Foreseeing from small pieces where a 2-RDM bound needs help: 8 electrons in 7 orbitals of formaldoxime with the three bonds at C each 32° out of plane

Formaldoxime (CH₃NO, SMILES C=NO), with the three bonds at C each 32° out of plane. Bond lengths in Å: C–N 1.26; C–H4 1.09. We keep 8 electrons in 7 localized RHF/cc-pVDZ orbitals, and freeze the other 16. Filled in the mean field: 1 = σ(C–N), 2 = σ(C–H4), 3 = p(O), 4 = π(C–N). Empty: 5 = π*(C–N), 6 = σ*(C–H4), 7 = σ*(C–N).

H = Σ h_pq E_pq + ½ Σ (pq|rs)(E_pq E_rs − δ_qr E_ps), where E_pq = a_p†a_q + b_p†b_q, and a and b annihilate up and down electrons. Our bounds are for this finite model, defined by these rounded integrals, with h_pq = h_qp, (pq|rs) = (qp|rs) = (rs|pq) and all others zero. Repulsion integrals under 15 were replaced by their mean field. All energies are in millihartree.
h11 = −4473, h22 = −3463, h33 = −2937, h44 = −3336, h55 = −3118, h66 = −2613, h77 = −2912, h12 = −172, h13 = 5, h14 = −42, h15 = −25, h16 = −43, h17 = 10, h23 = −14, h24 = −71, h25 = −66, h26 = −316, h27 = −122, h34 = −82, h35 = 114, h45 = 105, h46 = −23, h47 = 33, h56 = 69, h57 = −21, h67 = 1
(11|11) = 863, (11|22) = 434, (11|33) = 310, (11|44) = 551, (11|55) = 567, (11|66) = 433, (11|77) = 729, (22|22) = 680, (22|33) = 240, (22|44) = 401, (22|55) = 386, (22|66) = 623, (22|77) = 456, (33|33) = 735, (33|44) = 274, (33|55) = 325, (33|66) = 236, (33|77) = 290, (44|44) = 492, (44|55) = 497, (44|66) = 399, (44|77) = 526, (55|55) = 543, (55|66) = 385, (55|77) = 548, (66|66) = 623, (66|77) = 457, (77|77) = 688
(12|12) = 15, (14|14) = 63, (15|15) = 30, (17|17) = 157, (24|24) = 25, (25|25) = 21, (26|26) = 150, (27|27) = 25, (35|35) = 34, (45|45) = 156, (46|46) = 22, (47|47) = 33, (56|56) = 16, (57|57) = 39, (67|67) = 24
(11|17) = −72, (11|24) = 24, (11|26) = 85, (11|27) = 45, (11|35) = −49, (11|45) = −66, (11|46) = 32, (11|47) = −32, (11|56) = 19, (11|67) = 20, (22|12) = 24, (22|14) = 21, (22|16) = 21, (22|17) = 69, (22|25) = 38, (22|35) = −29, (22|45) = 73, (22|46) = −33, (22|47) = 18, (22|57) = 24, (22|67) = 15, (33|17) = −38, (33|27) = 16, (33|35) = 99, (33|45) = −61, (44|26) = 73, (44|35) = −44, (44|47) = −21, (55|17) = −49, (55|26) = 70, (55|27) = 20, (55|35) = −42, (55|45) = −51, (55|46) = 15, (55|47) = −16, (66|12) = 16, (66|16) = 16, (66|17) = 72, (66|25) = 33, (66|35) = −29, (66|45) = 74, (66|46) = −25, (66|57) = 18, (77|17) = −25, (77|26) = 102, (77|27) = 29, (77|35) = −49, (77|45) = −20, (77|46) = 22, (77|47) = −18, (77|56) = 22
(14|15) = −20, (14|17) = −16, (14|45) = −25, (14|57) = 42, (15|47) = 23, (15|57) = −16, (16|67) = 15, (17|26) = 34, (17|34) = −21, (17|45) = 113, (24|25) = 16, (24|26) = −26, (24|45) = −28, (26|45) = 38, (26|56) = 18, (27|45) = −17, (27|67) = 20, (34|45) = −30, (45|67) = −15

We want to raise a lower bound on the energy E of the lowest singlet. In a large molecule, trying every condition would be too slow. Can small pieces of it, as in the method of increments, tell us which to add? The variational 2-RDM (two-electron reduced density matrix) lower bound, or bootstrap, is a semidefinite program. Its unknowns are the one- and two-body moments (expectation values), and it minimizes ⟨H⟩ under conditions that the true state meets. The moments that it finds, the minimizer, need not be those of any state. They can be taken real, and averaged over spin rotations. We start with the sum rules ⟨N⟩ = 8, ⟨E_pq N⟩ = 8⟨E_pq⟩ and ⟨S²⟩ = 0, and with ⟨O†O⟩ ≥ 0 for every O that removes two electrons (the P condition), adds two (Q) or moves one (G). At each step we try several further conditions, and keep the cheapest that gains at least two thirds as much as the best.

For orbital 1, say, α1 = a1†a1, β1 = b1†b1, α1′ = 1 − α1, n1 = E11, m1 = 2 − n1, S1 is its spin, and z1, s1 and d1 project on zero, single and double occupation. A configuration lists the number of electrons in each orbital. The upper bound comes from a trial state, here the lowest singlet eigenvector, at −17092.615. Its main configurations, with their weights rounded down, are 2222000 93.1%, 2220200 4.0%, 2022020 0.75%, 1221101 0.71%, 2221100 0.25%, 0222002 0.23%. Numbers are computed in floating point unless they are called proved. Proved bounds are rounded outwards. Unproved energies and gains can be off by 1 in their last digit, as we round them so that they add up. Working uses the printed numbers, an expectation value given without working uses the unrounded moments, and a 0 may be a small number rounded.

We group each empty orbital with the filled one with which it has the largest exchange integral (pq|pq), which gives {1,7}, {2,6}, {3} and {4,5}. A piece is a few of these groups, with the other orbitals frozen at their mean-field occupations. P, Q and G are exact for two electrons or two holes, so the error starts with pairs of groups. We compare them with the lowest singlet of each such piece that has two to four empty orbitals.
piece | filled orbitals | largest integral that excites both | gap
{1,2,6,7} | σ(C–N) and σ(C–H4) | (17|26) = 34 | 0.299
{1,4,5,7} | σ(C–N) and π(C–N) | (17|45) = 113 | 1.376
{2,4,5,6} | σ(C–H4) and π(C–N) | (26|45) = 38 | 1.073
If these errors simply added, the whole bound's would be 2.748.

Step 1. P, Q and G give −17097.855, which leaves a gap of 5.240. We show a few of the moments, rounded, in units of 10⁻⁴. We mostly pick ones that differ a lot from the trial state's, or that a test below depends on.
moment | meaning | trial state | minimizer
d7 | σ*(C–N) doubly occupied | 29 | 46
m2m4 | holes in σ(C–H4) times holes in π(C–N) | 41 | 158
n6n7 | electrons in σ*(C–H4) times electrons in σ*(C–N) | 8 | 114
S4·S7 | spin correlation of π(C–N) and σ*(C–N) | 18 | 27
S5·S7 | spin correlation of π*(C–N) and σ*(C–N) | −32 | −42
E54² | a pair from π(C–N) to π*(C–N) | −3933 | −4029
E71² | a pair from σ(C–N) to σ*(C–N) | −1010 | −1209
Against the trial state, the minimizer changes the terms of H that move no electrons by +8.52. Among the others, it saves most on moving a pair from σ(C–N) to σ*(C–N) (−3.11), then a pair from π(C–N) to π*(C–N) (−1.50), then two electrons from σ(C–N) and π(C–N) to π*(C–N) and σ*(C–N) (−1.43).
With K = n5 + n6 + n7 electrons excited, ⟨K(K − 1)⟩/⟨K⟩ would be 1 for double excitations alone. It is 1.03 in the trial state and 1.40 in the minimizer, whose excitations come in larger bunches.

To find the numbered tests, we scan thousands of simple inequalities at the minimizer, and pick a few that it breaks, favouring short ones with a large estimated gain.

(1) The spin of π(C–N) can couple to σ*(C–N) only while that holds one electron, and S4·S7 is −¾ in a singlet and ¼ in a triplet. So S4·S7 ≤ ¼ s7.
⟨¼ s7 − S4·S7⟩ = ¼(75) − 27 = −8.25, which is impossible. The trial state gives 3.7.

(2) The spin of σ*(C–N) can't pair fully with σ(C–N) and π*(C–N) at once. They have spin j ≤ 1, and its product with a spin ½ is at least −(j + 1)/2. So S7·(S1 + S5) ≥ −s7.
⟨s7 + S1·S7 + S5·S7⟩ = 75 + (−47) + (−42) = −14, which is impossible. The trial state gives 8.8.

Erdahl's T1 condition is ⟨O†O + OO†⟩ ≥ 0 for any sum O of products of three annihilators. The three-body terms cancel. T2 is like T1, but for products of a creator followed by two annihilators. Braces limit O to some orbitals. Doublet or quartet limits O to that spin. We can ask that a few orbitals have a positive reduced density matrix, with only the electron numbers and spins that the other orbitals can complete. Its higher moments are new unknowns, shared with any other condition on those orbitals.
A condition's cost is its number of Lagrange multipliers: one for an equation or inequality, and r(r + 1)/2 for each spin block with r rows, which makes 3724 for P, Q and G. Its gain is the rise in the bound when we add it and solve again. Its gain in its piece is defined in the same way, for the piece made of its own orbitals, with the conditions kept so far that lie there.
condition | cost | gain in its piece | gain
T1 on {1,2,6,7} | 220 | 0.291 | 0.568
T1 on {2,4,5,6} | 220 | 1.025 | 0.572
quartet T2 on {1,4,5,7} | 300 | 1.095 | 0.488
quartet T2 on {2,4,5,6} | 300 | 1.025 | 0.753
density matrix of {1,2,6,7} | 902 | 0.299 | 1.265
density matrix of {1,4,5,7} | 902 | 1.376 | 0.891
We keep the density matrix of {1,2,6,7}, and the gap falls to 3.975.

Step 2.
moment | meaning | trial state | minimizer
z1 | σ(C–N) empty | 28 | 38
m2m4 | holes in σ(C–H4) times holes in π(C–N) | 41 | 159
m4n7 | holes in π(C–N) times electrons in σ*(C–N) | 103 | 153
n5n6 | electrons in π*(C–N) times electrons in σ*(C–H4) | 44 | 157
E71² | a pair from σ(C–N) to σ*(C–N) | −1010 | −1155
⟨K(K − 1)⟩/⟨K⟩ is 1.30, against 1.03 in the trial state.

The negative eigenvalues of the whole T1 matrix, over spin orbitals, add up to −716 in those units, with most weight on products of the orbitals 147 (9%), 457 (8%), 256 (7%) and 246 (6%). Those of T2 add up to −3535, led by 4†26 (4%), 5†45 (4%), 4†45 (4%) and 5†26 (4%).

(3) This tests the spins and occupations of σ(C–N), π(C–N) and σ*(C–N) with the T1 operators u = a1a4b7 and v = a1b4a7, writing (u,v) for ⟨u†v + vu†⟩.
(u,u) = ⟨α1α4β7 + α1′α4′β7′⟩ = ⟨β7 + α1′α4′ − α1′β7 − α4′β7⟩ = 81 + 19 − 40 − 48 = 12
(v,v) = ⟨α1β4α7 + α1′β4′α7′⟩ = ⟨α7 + α1′β4′ − α1′α7 − β4′α7⟩ = 81 + 43 − 72 − 48 = 4
(u,v) = ⟨−a4†b7†b4a7⟩ = 20
For O = u − v, (O,O) = 12 + 4 − 2(20) = −24, which is impossible. The trial state gives 8.5.

(4) W = 3 S1·S7 − 5 S1·S5 vanishes unless σ(C–N) has an unpaired electron. If only orbital 7 has one too, W ≥ −9/4, and if only 5 has, W ≥ −5/4. If both have, W is −½ in the quartet and −3 or 4 in the doublets. So W ≥ −3 s1.
⟨3 s1 + 3 S1·S7 − 5 S1·S5⟩ = 3(77) + 3(−48) − 5(28) = −53, which is impossible. The trial state gives 18.5.

T2′ extends T2 by letting each of its two squares add its own single annihilators, on any of the same orbitals, to O.
condition | cost | gain in its piece | gain
T1 on {1,2,6,7} | 220 | 0.000 | 0.000
quartet T2 on {1,4,5,7} | 300 | 1.095 | 0.324
T1 on {1,2,3,6,7} | 875 | 0.000 | 0.000
density matrix of {1,4,5,7} | 902 | 1.376 | 0.792
density matrix of {2,4,5,6} | 902 | 1.073 | 1.028
quartet T2 on {1,2,3,6,7} | 1275 | 0.000 | 0.004
T2′ on {1,2,6,7} | 2928 | 0.000 | 0.000
T2′ on {1,4,5,7} | 2928 | 1.374 | 0.521
T2′ on {2,4,5,6} | 2928 | 1.073 | 0.774
The last addition has cut the gain of T1 on {1,2,6,7} from 0.568 to 0.000. We keep the density matrix of {2,4,5,6}, and the gap falls to 2.947.

Step 3.
moment | meaning | trial state | minimizer
d7 | σ*(C–N) doubly occupied | 29 | 39
m4 | holes in π(C–N) | 983 | 1056
n5 | electrons in π*(C–N) | 1004 | 1077
S4·S7 | spin correlation of π(C–N) and σ*(C–N) | 18 | 27
E54² | a pair from π(C–N) to π*(C–N) | −3933 | −4069

(5) W = 3 S1·S7 − 5 S4·S7 vanishes unless σ*(C–N) has an unpaired electron. If only orbital 1 has one too, W ≥ −9/4, and if only 4 has, W ≥ −5/4. If both have, W is −½ in the quartet and −3 or 4 in the doublets. So W ≥ −3 s7.
⟨3 s7 + 3 S1·S7 − 5 S4·S7⟩ = 3(82) + 3(−48) − 5(27) = −33, which is impossible. The trial state gives 32.

From here on, if no candidate gains much, we also try T2′ on one or two pieces of three groups, which we pick by an estimate on the whole molecule.
condition | cost | gain in its piece | gain
quartet T2 on {2,4,5,6} | 300 | 0.000 | 0.000
T1 on {2,3,4,5,6} | 875 | 0.005 | 0.001
density matrix of {1,4,5,7} | 902 | 1.376 | 0.866
T1 on {1,2,4,5,6,7} | 2695 | 1.461 | 1.264
T2′ on {1,4,5,7} | 2928 | 1.374 | 0.526
We keep the density matrix of {1,4,5,7}, and the gap falls to 2.081.

At one of the three steps, a condition with the largest gain in its piece also gained most in the whole. These three additions cost 2706. Leaving out each addition in turn would lose 1.200, 1.102 and 0.866. For comparison, P, Q and G would leave 1.440 with all of T1 at a cost of 6958, or 0.124 with all of T2′ at a cost of 74781.

For the conditions that we kept, the Lagrange multipliers write H as a constant plus terms with nonnegative expectation values (a sum-of-squares certificate, too long to print). Rounding them and the trial state, checking in exact arithmetic and rounding the result outwards proves −17094.697 ≤ E ≤ −17092.614.
Evaluating the certificate in the trial state shows where the remaining gap is, rounded so as to add up: 0.077 in P, 0.194 in Q, 1.184 in G, 0.254 in the density matrix of {1,2,6,7}, 0.174 in the density matrix of {2,4,5,6} and 0.198 in the density matrix of {1,4,5,7}.